Classical Heisenberg spins on the maple-leaf lattice, with J₁, J₁′, J₁″, J₂ and J₃′

The infinite maple-leaf lattice consists of the integer points (x, y) with x + 3y not divisible by 7, with metric R² = x² + xy + y². Each site has a classical unit vector S in three dimensions, and H = Σ J Sᵢ·Sⱼ, counting each pair once, with couplings labelled by symmetry class.

class | R² | example | pairs per site
1 | 1 | (1,0) to (2,0) | 1
1′ | 1 | (1,0) to (0,1) | 1
1″ | 1 | (0,1) to (1,1) | 1/2
2 | 3 | (−1,0) to (0,1) | 1
3′ | 4 | (0,1) to (2,1) | 1

Bound the ground-state energy per site, E₀, for (J₁, J₁′, J₁″, J₂, J₃′) = (−5, 4, 2, 3, 2), (10, 9, 6, −3, 1), (20, 7, 18, 5, 11) and (−6, 1, −4, 2, 2).

Decimal bounds are rounded outwards (lower ones down, upper ones up). The field that saturates the spins is rounded up, and gaps come from the printed bounds.

The Luttinger–Tisza method relaxes |S| = 1 on every site to ⟨|S|²⟩ = 1 on average. The energy is then a quadratic form in Fourier modes, so E₀ ≥ min λ(k), where λ is the lowest eigenvalue of Λ = ½ Σ J e^(ik·r), summed over the separations r from one sublattice to another. Here k·r = ux + vy, and the sublattices are those of (0,1), (0,2), (2,0), (2,1), (1,0) and (1,1). The nonzero upper entries are
Λ₁₂ = Λ₅₆ = (1/2)J₁ e^(iv) + (1/2)J₂ e^(i(−u−v)) + (1/2)J₃′ e^(i(2u−2v))
Λ₁₃ = Λ₄₆ = (1/2)J₁′ e^(−iu)
Λ₁₄ = Λ₃₆ = (1/2)J₁ e^(i(−u+v)) + (1/2)J₂ e^(i(u−2v)) + (1/2)J₃′ e^(2iu)
Λ₁₅ = Λ₂₆ = (1/2)J₁′ e^(i(u−v))
Λ₁₆ = (1/2)J₁″ e^(iu)
Λ₂₃ = Λ₄₅ = (1/2)J₁′ e^(iv)
Λ₂₄ = Λ₃₅ = (1/2)J₁ e^(−iu) + (1/2)J₂ e^(i(2u−v)) + (1/2)J₃′ e^(2iv)
Λ₂₅ = (1/2)J₁″ e^(i(−u+v))
Λ₃₄ = (1/2)J₁″ e^(iv)

Symmetric points of the zone, with some exact eigenvalues, are:
k₁ = (0°, 0°): (J₁′ − J₁ − J₁″ − J₂ − J₃′)/2 (×2), (J₁″ − J₁ − J₁′ − J₂ − J₃′)/2 (×2), (2J₁ − 2J₁′ − J₁″ + 2J₂ + 2J₃′)/2, (2J₁ + 2J₁′ + J₁″ + 2J₂ + 2J₃′)/2
k₂ = (51.4°, −25.7°)
k₃ = (85.7°, 17.1°)

For (−5, 4, 2, 3, 2), in terms of each class's mean C = ⟨Sᵢ·Sⱼ⟩, the energy per site is E = −5C₁ + 4C₁′ + C₁″ + 3C₂ + 2C₃′ ≥ −15. A squared sum of the spins a, b, c, … of a cluster is never negative, and averaging it over the cluster's symmetry images constrains these means. Brackets give the classes of its pairs. Elaborate squares can do better than simple ones, but are listed only where they match the best bound from λ.
On the triangle a (1,0), b (−1,1), c (0,1) [ac, bc in class 1′; ab in 2], L₁ = ⟨|a + b + c|²⟩ = 3 + 4C₁′ + 2C₂ ≥ 0.
On the straight row a (0,1), b (1,1), c (2,1) [bc in 1′; ab in 1″; ac in 3′], L₂ = ⟨|a + b + c|²⟩ = 3 + 2C₁′ + 2C₁″ + 2C₃′ ≥ 0.
On (1,−1), (−1,0), (0,1) [all pairs in class 2], ⟨|a + b + c|²⟩ = 3 + 6C₂, so L₃ = 1 + 2C₂ ≥ 0.
On (2,−1), (0,1), (2,1) [all pairs in class 3′], ⟨|a + b + c|²⟩ = 3 + 6C₃′, so L₄ = 1 + 2C₃′ ≥ 0. So E + 10 = (3/4)L₁ + (1/2)L₂ + (3/4)L₃ + (1/2)L₄ + 5(1 − C₁) ≥ 0.
In floating point, λ = −5, −9.0133, −8.1290 at the symmetric points. The least found is −9.0133, at k₂. A grid of N steps along each reciprocal period misses at most B(2π/N)²/8, where B sums bounds on Λ's second derivatives in those phases. With B = 265/49, the grids N = 8, 64, 8192 (refined only where needed, in interval arithmetic) each have the least λ = −9.0133, and so prove E₀ ≥ −9.44, −9.0199, −9.0134, in 0.5 s.
Coplanar spins at azimuth k·r + φ on the site at r (one φ for each sublattice), with k = (35.9°, −66.7°), φ = (0°, 63.7°, −50.9°, 106.4°, −8.3°, 55.4°), all at polar angle 90° (as whenever none is given), have C = (0.99652, −0.33992, −0.34291, −0.32660, −0.34392) and E ≤ −8.3528. Noncoplanar spins, optimized in the 24-site cell with periods (6,−2), (2,4) (directions not listed), have C = (0.936745, −0.472218, −0.479613, −0.472218, −0.272219) and E ≤ −9.0133. So −9.0134 ≤ E₀ ≤ −9.0133. Relative to the size of the upper bound, the gaps were 66% (bonds), 11% (squares) and 0.0011% (Luttinger–Tisza, all from the grid and rounding). The lower bound used only ⟨|S|²⟩ = 1, so it holds for every mode. The uniform mode has eigenvalue 5, so at magnetization M, E ≥ −9.0134 + 14.0134M², and a field h ≥ 28.03, which adds −hM, saturates the spins.

For (10, 9, 6, −3, 1), E = 10C₁ + 9C₁′ + 3C₁″ − 3C₂ + C₃′ ≥ −26.
On (1,0), (2,0), (1,1) [all pairs in class 1], ⟨|a + b + c|²⟩ = 3 + 6C₁, so L₅ = 1 + 2C₁ ≥ 0.
On a (1,0), b (−1,1), c (0,1), d (1,1) [ad in 1; ac, bc in 1′; cd in 1″; ab in 2; bd in 3′], L₆ = ⟨|2a − b + c + d|²⟩ = 7 + 4C₁ + 2C₁′ + 2C₁″ − 4C₂ − 2C₃′ ≥ 0.
On the sites of L₆, L₇ = ⟨|a + b + 2c + d|²⟩ = 7 + 2C₁ + 8C₁′ + 4C₁″ + 2C₂ + 2C₃′ ≥ 0. So E + 101/6 = 4L₅ + (1/6)L₆ + (2/3)L₇ + (10/3)(1 + C₁′) + (11/3)(1 − C₂) ≥ 0.
Here λ = −11/2, −15.1661, −16.4373 at the symmetric points. The least found is −16.4373, at k₃. With B = 344/49, the grids N = 8, 64, 8192 have the least λ = −16.2684, −16.4344, −16.43725, and so prove E₀ ≥ −16.81, −16.4429, −16.4373.
Coplanar spins with k = (85.7°, 17.1°), φ = (0°, 102.9°, −113.4°, −51.4°, 92.3°, −164.8°) have C = (−1/2, −0.94476, 0.18852, 1.00000, −0.50000) and E ≤ −16.4372. So −16.4373 ≤ E₀ ≤ −16.4372. The gaps were 58% (bonds), 2.4% (squares) and 0.00061% (Luttinger–Tisza, all from the grid and rounding).

For (20, 7, 18, 5, 11), E = 20C₁ + 7C₁′ + 9C₁″ + 5C₂ + 11C₃′ ≥ −52.
On the sites of L₆, L₈ = ⟨|a + b + c + 2d|²⟩ = 7 + 4C₁ + 4C₁′ + 4C₁″ + 2C₂ + 4C₃′ ≥ 0. So E + 47/2 = (3/4)L₃ + 2L₄ + (13/2)L₅ + (7/4)L₈ + 2(1 + C₁″) ≥ 0.
Here λ = −47/2, −21.0553, −18.6854 at the symmetric points. The least found is −47/2, at k₁.
Coplanar spins with k = (0°, 0°), φ = (0°, 120°, 60°, −120°, −60°, 180°) have C = (−1/2, 1/2, −1, −1/2, −1/2) and E = −47/2. So E₀ = −47/2. The gaps were 121% (bonds) and 0 (squares).

For (−6, 1, −4, 2, 2), E = −6C₁ + C₁′ − 2C₁″ + 2C₂ + 2C₃′ ≥ −13.
On (1,0), (0,1), (1,1) [ac in 1; ab in 1′; bc in 1″], L₉ = ⟨|a + b − c|²⟩ = 3 − 2C₁ + 2C₁′ − 2C₁″ ≥ 0.
On the sites of L₆, L₁₀ = ⟨|b + 2d − a − c|²⟩ = 7 − 4C₁ − 4C₁″ − 2C₂ + 4C₃′ ≥ 0. So E + 9 = (5/4)L₃ + (1/2)L₄ + (1/2)L₉ + (1/4)L₁₀ + 4(1 − C₁) ≥ 0.
Here λ = −3, −7.7892, −8.2650 at the symmetric points. The least found is −8.2683, at k = (84.4°, 18°). With B = 227/49, the grids N = 8, 64, 8192 have the least λ = −8.2103, −8.2678, −8.26828, and so prove E₀ ≥ −8.57, −8.2734, −8.2683, in 0.1 s. The eigenvector there would need |S|² = (1.28, 0.88, 0.84, 0.84, 0.88, 1.28) on the sublattices.
Coplanar spins with k = (91.2°, 17.9°), φ = (0°, −1.5°, 97°, 75.9°, 174.3°, 172.9°) have C = (0.9763, 0.0569, 0.2264, −0.4943, −0.4722) and E ≤ −8.1867. Noncoplanar spins, optimized in the 18-site cell with periods (4,1), (−1,5) (directions not listed), have C = (0.97139, 0.03337, 0.23653, −0.49761, −0.47637) and E ≤ −8.2159. So −8.2683 ≤ E₀ ≤ −8.2159. The gaps were 58% (bonds), 9.5% (squares) and 0.64% (Luttinger–Tisza).